Entropy of the six-colouring problem on the cubic net of linked octahedra

The infinite cubic net of linked octahedra has sites A to F in each cell (x,y,z). The bonds are A–B, A–C, A–D, A–E, A–F(0,0,−1), B–C, B–D, B–E(0,−1,0), B–F, C–D(−1,0,0), C–E, C–F, D–E, D–F, E–F and their translates, where a bare letter means cell 0. Each site has one of the colours a, b, c, d, e, f, and δᵢⱼ is 1 for equal colours and 0 otherwise. The Boltzmann weight has a factor (1 − δᵢⱼ) for each bond. Z sums these weights on a box of N sites with free boundaries. Bound p = lim (ln Z)/N, the entropy per site.

Bounds are rounded outwards (lower ones down, upper ones up). Gaps and percentages come from the printed numbers.

Label sublattices by x + y + z mod 2, and give the states a, b, c, d, e, f independent probabilities (1/2, 0, 1/2, 0, 0, 0) on A₀ and F₀; (0, 1/2, 0, 1/2, 0, 0) on A₁ and F₁; (0, 0, 0, 1/2, 1/2, 0) on B₀ and E₀; (0, 0, 1/2, 0, 0, 1/2) on B₁ and E₁; (0, 1/2, 0, 0, 0, 1/2) on C₀ and D₀; (1/2, 0, 0, 0, 1/2, 0) on C₁ and D₁, which breaks no exclusion. No state has an entropy above p, so p ≥ 0.6931.

Order the sites by z, then y, then x, then letter, and write the weight as a product of one factor W per site, which depends on that site and on a few earlier ones, its shield. Summing over the last site turns its W into a number R(shield), and so on backwards, so each site multiplies Z by between min R and max R. Moving a positive factor from some sites in one W to their translates in another leaves p unchanged, and can make R more even. Each site is numbered 0, and its shield 1, 2, … is the first k of its list, but always includes those before the semicolon, with which it interacts.
A: F(0,0,−1); D(−1,0,0), E(0,−1,0), F(0,1,−1), F(1,0,−1), E(1,−1,0), F(1,1,−1), E(−1,0,0)
B: A, E(0,−1,0); D(−1,0,0), E(1,−1,0), F(1,0,−1), F(0,1,−1), F(1,1,−1), F(0,−1,0)
C: B, A, D(−1,0,0); F(0,1,−1), E(1,−1,0), F(1,0,−1), F(1,1,−1), F(−1,0,0)
D: B, A; C, E(1,−1,0), F(1,0,−1), F(0,1,−1), F(1,1,−1), E(2,−1,0)
E: D, C, A; B, F(0,1,−1), F(1,1,−1), E(−1,0,0), F(−1,1,−1)
F: E, D, C, B; F(−1,0,0), F(0,−1,0), F(1,−1,0), F(−1,−1,0)
Shield states are listed up to permuting the colours. States that break an exclusion within the shield cannot occur, and are left out.

With nothing moved, only the sites that interact with site 0 matter.
A: W = (1 − δ₀₁), and R = 5 always.
B: W = (1 − δ₀₁)(1 − δ₀₂), so R(aa) = 5, R(ab) = 4.
C: With the exclusion already obeyed on 1–2, W = (1 − δ₀₁)(1 − δ₀₂)(1 − δ₀₃), so R(aba) = R(abb) = 4, R(abc) = 3.
D: With the exclusion already obeyed on 1–2, W = (1 − δ₀₁)(1 − δ₀₂), and R = 4 always.
E: With the exclusion already obeyed on 1–3 and 2–3, W = (1 − δ₀₁)(1 − δ₀₂)(1 − δ₀₃), so R(aab) = 4, R(abc) = 3.
F: With the exclusion already obeyed on 1–2, 1–3, 2–4 and 3–4, W = (1 − δ₀₁)(1 − δ₀₂)(1 − δ₀₃)(1 − δ₀₄), so R(abba) = 4, R(abbc) = R(abca) = 3, R(abcd) = 2.
Hence 5 × 4 × 3 × 4 × 3 × 2 ≤ e^(6p) ≤ 5 × 5 × 4 × 4 × 4 × 4, and 1.212 ≤ p ≤ 1.461.

At k = 3, move factors from 1,2 of B to 0,3 of A; 2,3 of C to 0,2 of A; 1,3 of C to 0,3 of B; 1,2 of E to 0,3 of D and 2,3 of F to 0,3 of D.
A: W = (1 − δ₀₁) · (5/4)^δ₀₃ · (4/3)^δ₀₂, so R(aaa) = 5, R(aab) = 5/4 + 4 = 21/4, R(aba) = 4/3 + 4 = 16/3, R(abb) = 5/3 + 4 = 17/3, R(abc) = 4/3 + 5/4 + 3 = 67/12.
B: W = (1 − δ₀₁)(1 − δ₀₂) · (4/5)^δ₁₂ · (4/3)^δ₀₃, so R(aaa) = R(aba) = R(abb) = 5×4/5 = 4, R(aab) = 16/15 + 4×4/5 = 64/15, R(abc) = 4/3 + 3 = 13/3.
C: With the exclusion already obeyed on 1–2, W = (1 − δ₀₁)(1 − δ₀₂)(1 − δ₀₃) · (3/4)^(δ₁₃ + δ₂₃), and R = 4×3/4 = 3 always.
D: With the exclusion already obeyed on 1–2, 1–3 and 2–3, W = (1 − δ₀₁)(1 − δ₀₂) · (4/3)^δ₀₃ · (3/2)^δ₀₃, and R = 2 + 3 = 5 always.
E: With the exclusion already obeyed on 1–3 and 2–3, W = (1 − δ₀₁)(1 − δ₀₂)(1 − δ₀₃) · (3/4)^δ₁₂, and R = 4×3/4 = 3 always.
F: With the exclusion already obeyed on 1–2, 1–3, 2–4 and 3–4, W = (1 − δ₀₁)(1 − δ₀₂)(1 − δ₀₃)(1 − δ₀₄) · (2/3)^δ₂₃, so R(abba) = 4×2/3 = 8/3, R(abbc) = R(abcd) = 3×2/3 = 2, R(abca) = 3.
Hence 5 × 4 × 3 × 5 × 3 × 2 ≤ e^(6p) ≤ 17/3 × 13/3 × 3 × 5 × 3 × 3, and 1.249 ≤ p ≤ 1.352.

At k = 4, move factors from 1,2 of B to 0,3 of A; 1,3 of B to 0,2 of A; 2,3 of B to 4,0 of D; 2,3 of C to 0,2 of A; 1,3 of C to 0,3 of B; 1,2 of E to 0,3 of D; 2,3 of F to 0,3 of D and 1,4 of F to 0,4 of E.
A: W = (1 − δ₀₁) · (14/11)^δ₀₃ · (19/20)^δ₀₂ · (4/3)^δ₀₂, so R(aaaa) = R(aaab) = 5, R(aaba) = R(aabb) = R(aabc) = 14/11 + 4 = 58/11, R(abaa) = R(abab) = R(abac) = 19/15 + 4 = 79/15, R(abba) = R(abbb) = R(abbc) = 266/165 + 4 = 926/165, and otherwise R = 914/165.
B: W = (1 − δ₀₁)(1 − δ₀₂) · (11/14)^δ₁₂ · (20/19)^(δ₁₃ + δ₂₃) · (4/3)^δ₀₃, so R(aaaa) = R(aaab) = 5×0.8706 = 4.353, R(aaba) = R(aabb) = R(aabc) = 1.0476 + 4×0.7857 ≈ 4.190, R(abca) = R(abcb) = R(abcc) = R(abcd) = 1.333 + 3 = 4.333, and otherwise R = 4.211.
C: With the exclusion already obeyed on 1–2, W = (1 − δ₀₁)(1 − δ₀₂)(1 − δ₀₃) · (3/4)^(δ₁₃ + δ₂₃), and R = 4×3/4 = 3 always.
D: With the exclusion already obeyed on 1–2, 1–3 and 2–3, W = (1 − δ₀₁)(1 − δ₀₂) · (19/20)^δ₀₄ · (9/7)^δ₀₃ · (17/12)^δ₀₃, so R(abca) = R(abcb) = 51/28 + 3 = 135/28, R(abcc) = 969/560 + 3 = 2649/560, R(abcd) = 51/28 + 19/20 + 2 = 167/35.
E: With the exclusion already obeyed on 1–3, 2–3, 1–4, 2–4 and 3–4, W = (1 − δ₀₁)(1 − δ₀₂)(1 − δ₀₃) · (7/9)^δ₁₂ · (17/12)^δ₀₄, so R(aabc) = 119/108 + 3×7/9 = 371/108, R(abcd) = 17/12 + 2 = 41/12.
F: With the exclusion already obeyed on 1–2, 1–3, 2–4 and 3–4, W = (1 − δ₀₁)(1 − δ₀₂)(1 − δ₀₃)(1 − δ₀₄) · (12/17)^(δ₁₄ + δ₂₃), so R(abba) = 4×144/289 = 576/289, R(abbc) = R(abca) = 3×12/17 = 36/17, R(abcd) = 2.
Hence, rounding outwards, 5 × 4.190 × 3 × 2649/560 × 41/12 × 576/289 ≤ e^(6p) ≤ 926/165 × 4.353 × 3 × 135/28 × 371/108 × 36/17, and 1.268 ≤ p ≤ 1.309.

Next, arbitrary moved factors are optimized for each side separately, the lower one by a local search. The upper bound is then the Markov entropy decomposition, which replaces the entropy per site by that of a site given its shield. Gaps are relative to Δ ≈ 1.29, the midpoint of the best bounds.
k | shield states | p ≥ | p ≤ | gap/Δ | time
1 | 13 | 1.212 | 1.461 | 19% | 0.06 s
2 | 14 | 1.212 | 1.461 | 19% | 0.05 s
3 | 20 | 1.249 | 1.338 | 6.9% | 0.07 s
4 | 50 | 1.283 | 1.299 | 1.2% | 0.08 s
5 | 183 | 1.2910 | 1.2971 | 0.47% | 0.1 s
6 | 747 | 1.2936 | 1.2953 | 0.13% | 0.5 s
7 | 3,344 | 1.2938 | 1.2953 | 0.12% | 10 s
8 | 13,737 | 1.2940 | 1.2953 | 0.10% | 19 s

The Bethe approximation, 1.3360, lies 3.2% of Δ above the best upper bound. At k = 5, the upper bound is 1.461 with nothing moved, no better with one-site factors, 1.3008 with pairs, 1.2996 with triples and 1.2971 with four-site factors, as with all factors.